The low levels of NeH₆¹⁵⁺ as a centred trigonal prism

Nucleus 1 (charge 10) is at (0,0,0); nuclei 2–4 (charge 1) are at height z = 1.2, 1.6 from the z axis, at azimuths 0°, 120° and 240°; nuclei 5–7 (charge 1) are at height z = −1.2, 1.6 from the z axis, at azimuths 0°, 120° and 240°. They are held fixed. An electron in ℝ³, at distances r₁, …, r₇ from them, has H = −½Δ − 10/r₁ − 1/r₂ − … − 1/r₇ in atomic units. Which levels lie below −7.22, and in what order?

Bounds are rounded outwards (lower ones down, upper ones up). Gaps come from the printed bounds.

The point group D₃h makes the sites within {2–7} equivalent. Its 6 symmetry sectors are named here by a function that belongs to each, about the centroid, (s) being the invariant one and φ the azimuth; (x,y) and (xz) are 2-fold. The second level of (s) is called 2(s). One s orbital on each of the 7 sites spans 2×(s), (x,y), (z) and (xz), and the 21 p orbitals span 2×(s), 4×(x,y), 3×(z), 3×(xz), (sin 3φ) and (z sin 3φ).

Charge 10 alone has shells at −50, −25/2 and −50/9, and the others add −3.00 at its site. First-order perturbation theory within each shell is uncertified, and its states, described in brackets, needn't resemble the true ones. Matched to each sector's levels by rank, it puts 1(s) (1s) near −53.00, 1(z) (2p) near −15.50, 2(s) (2s) near −15.50, 1(x,y) (2p) near −15.50, 2(x,y) (mostly 3d) near −8.617, 1(xz) (3d) near −8.586, 2(z) (3p) near −8.558, 3(s) (mostly 3s) near −8.540, 4(s) (mostly 3d) near −8.501 and 3(x,y) (mostly 3p) near −8.442.

By Birman–Schwinger, the levels below −(3.8)²/2 are as many as the eigenvalues above 3.8 of Σ ZᵢPᵢₙ/n, where Zᵢ is site i's charge and Pᵢₙ projects on its shell n of Sturmians (hydrogen orbitals with exponent 3.8) in the inner product of −½Δ + 7.22. Past shell N, replacing 1/n by 0 can only lower that count, and by 1/(N+1) only raise it. The larger count is finite once 16/(N+1) < 3.8, from N = 4 on. Interval arithmetic gives these numbers of levels in each sector, and of states in all:
N | (s) | (x,y) | (z) | (xz) | others | states | time
2 | ≥2 | ≥1 | ≥1 | ≥0 | ≥0 | ≥5 | 10 ms
3 | ≥2 | ≥1 | ≥1 | ≥0 | ≥0 | ≥5 | 10 ms
4 | 2–6 | 1–4 | 1–3 | 0–2 | 0 | 5–21 | 30 ms
6 | 3–4 | 2–3 | 2 | 1 | 0 | 11–14 | 50 ms
8 | 4 | 3 | 2 | 1 | 0 | 14 | 0.1 s
So exactly 14 states, not counting spin, lie below −7.22.

Moving the exponent from 3.8 until a count changes encloses each level E.
level | N=4 (0.1 s) | N=8 (0.5 s) | N=13 (4.0 s) | functions | last gap/(−E)
1(s) | [−62.8, −49.9] | [−56.9, −50.0] | [−54.6, −51.0] | 557 | 7%
2(s) | [−19.3, −12.8] | [−16.7, −14.9] | [−16.1, −15.0] | 557 | 7%
3(s) | [−10.6, −6.7] | [−9.12, −8.27] | [−8.85, −8.45] | 557 | 5%
4(s) | [−10.4, −6.4] | [−8.69, −7.99] | [−8.54, −8.40] | 557 | 2%
1(x,y) | [−19.3, −12.6] | [−16.3, −14.0] | [−15.68, −15.12] | 969 | 4%
2(x,y) | [−10.6, −6.7] | [−9.06, −8.10] | [−8.74, −8.52] | 969 | 3%
3(x,y) | [−10.4, −6.3] | [−8.69, −7.82] | [−8.52, −8.28] | 969 | 3%
1(z) | [−19.3, −12.6] | [−16.3, −14.0] | [−15.68, −15.13] | 538 | 4%
2(z) | [−10.6, −6.7] | [−9.06, −7.93] | [−8.72, −8.36] | 538 | 4%
1(xz) | [−10.4, −6.3] | [−8.76, −8.11] | [−8.620, −8.542] | 939 | 0.9%
Of 35 pairs of levels in different sectors, these columns order 19, 19 and 21. N = 13 proves 1(s) < (2(s), 1(x,y), 1(z), not fully ordered) < (3(s), 2(x,y), 2(z), 1(xz), 4(s), 3(x,y), not fully ordered).

The counts are also what Lehmann's method needs. If (H−λ)(H+7.22) is negative on the span of m independent trial functions of a sector, the top m of its counted levels lie above λ. With Ritz's upper bounds, even-tempered s, p, d and f Gaussians of that symmetry give
1(s) in [−53.0016, −52.9999], 2(s) in [−15.5018, −15.4999], 3(s) in [−8.5792, −8.5695] and 4(s) in [−8.5162, −8.5114] (154 functions, 13 s);
1(x,y) in [−15.4992, −15.4981], 2(x,y) in [−8.6427, −8.6364] and 3(x,y) in [−8.4584, −8.4519] (180 functions, 43 s);
1(z) in [−15.50451, −15.50350] and 2(z) in [−8.5876, −8.5814] (126 functions, 11 s);
1(xz) in [−8.6050, −8.6018] (165 functions, 40 s).
Taking the better of each pair of bounds, 1(s) < 1(z) < 2(s) < 1(x,y) < 2(x,y) < 1(xz) < 2(z) < 3(s) < 4(s) < 3(x,y).

The first excitation, to 1(z), costs between 37.4 and 37.5. Among the pairs of levels in different sectors that the first-order estimate orders, these bounds confirm 32 and reverse none.

With all lengths times 0.5, N = 13 gives 1(s) in [−56.6, −55.1], 1(z) in [−18.543, −18.450], 2(s) in [−18.73, −18.19], 1(x,y) in [−18.507, −18.413], 2(x,y) in [−11.210, −11.171], 1(xz) in [−11.378, −11.365], 2(z) in [−10.75, −10.63], 3(s) in [−10.837, −10.822], 4(s) in [−10.62, −10.19] and 3(x,y) in [−10.446, −10.359]. So on the way 2(x,y) crosses 1(xz) and 2(z) crosses 3(s).